Sums of squares for a spin-½ chain with XXX and Z terms

Each site n ∈ ℤ has a spin ½, with Pauli matrices Xₙ, Yₙ, Zₙ, and

H = Σₙ [XₙXₙ₊₁Xₙ₊₂ + 2 Zₙ].

Bound the ground-state energy per site, e, by writing H as a constant plus squares.

Bounds are rounded outwards (lower ones down, upper ones up), but values after ≈ are rounded to the nearest. Gaps come from the printed numbers.

Term by term, e ≥ −3. Anticommuting terms do better: (X₁X₂X₃ + 2Z₁)² = 5, so e ≥ −√5 ≥ −2.237.

A square A†A has a nonnegative mean, and a Pauli string's lies in [−1, 1]. Write ≃ for equality once summed over translates.
A = 4 + 2Z₂ + 2Z₃ + 2X₁X₂X₃ + X₁Y₂Y₃ − X₂Y₃Y₄ has A†A = 30 + 16Z₂ + 16Z₃ + 4Z₂Z₃ + 16X₁X₂X₃ + 8X₁Y₂Y₃ − 8X₂Y₃Y₄ ≃ 30 + 32Z₁ + 4Z₁Z₂ + 16X₁X₂X₃.
B = 6 + 3Z₃ − 3Z₃Z₄ + 2X₁X₂X₃ + X₁Y₂Y₃ − X₂Y₃Y₄ has B†B = 60 + 36Z₃ − 18Z₄ − 4Z₂Z₃ − 36Z₃Z₄ + 24X₁X₂X₃ + 12X₁Y₂Y₃ − 6X₂X₃X₄ − 12X₂Y₃Y₄ ≃ 60 + 18Z₁ − 40Z₁Z₂ + 18X₁X₂X₃.
The summand of H is then ≃ (5/89) A†A + (1/178) B†B − 180/89 + (9/89) Z₁, so e ≥ −180/89 − 9/89 = −189/89 ≈ −2.1236.

Matrix-product states of bond dimension χ give e ≤ −2.041 (χ = 2), −2.08583 (χ = 4) and −2.08584 (χ = 8 to 32). From its unrounded means, the best has ⟨A†A⟩ = 0.493 and ⟨B†B⟩ = 0.97. With their weights these contribute 0.0277 + 0.0054 = 0.0331 to its excess of about 0.0378 over −189/89, and the leftover strings the rest. The best product state found has −2.00000, which puts the correlation energy at about 0.08584. Gaps to −2.08584 below are fractions of that.

A semidefinite program finds the best squares built from all strings, of limited length, in a window of sites, with leftover terms of H bounded by their size:

most factors | most sites spanned | window | strings | e ≥ | gap | time
1 | 1 | 4 | 13 | −3 | 11× | 0.02 s
1 | 1 | 12 | 37 | −3 | 11× | 0.01 s
2 | 2 | 4 | 40 | −2.112 | 30% | 0.02 s
2 | 2 | 10 | 112 | −2.0907 | 5.7% | 0.06 s
2 | 3 | 6 | 100 | −2.0934 | 8.8% | 0.05 s
3 | 3 | 4 | 112 | −2.104 | 21% | 0.05 s
3 | 3 | 6 | 208 | −2.0930 | 8.3% | 0.2 s
2 | 3 | 10 | 184 | −2.0878 | 2.3% | 0.2 s
3 | 3 | 8 | 304 | −2.08660 | 0.89% | 0.9 s
3 | 3 | 12 | 496 | −2.08606 | 0.26% | 6 s
3 | 4 | 6 | 397 | −2.0930 | 8.3% | 0.8 s
4 | 4 | 6 | 640 | −2.0930 | 8.3% | 3 s

So −2.08606 ≤ e ≤ −2.08584. The lower bound comes from the row (3, 3, 12), by a separate certificate that is not printed. The row (2, 3, 10) falls from −2.0878 to −2.0898 when the squares may not use Xₙ anywhere, −2.0893 without Yₙ, −2.0891 without XₙXₙ₊₁, −2.0883 without XₙYₙ₊₁, −2.0883 without YₙXₙ₊₁, −2.0881 without YₙZₙ₊₁, −2.0881 without ZₙYₙ₊₁ and −2.0880 without XₙZₙ₊₁. Other strings, which it uses no more than these, were not tested.

uncertified mean | best row's optimum | trial state
XₙXₙ₊₁Xₙ₊₂ | −0.179 | −0.177
Zₙ | −0.954 | −0.954
ZₙZₙ₊₁ | 0.966 | 0.967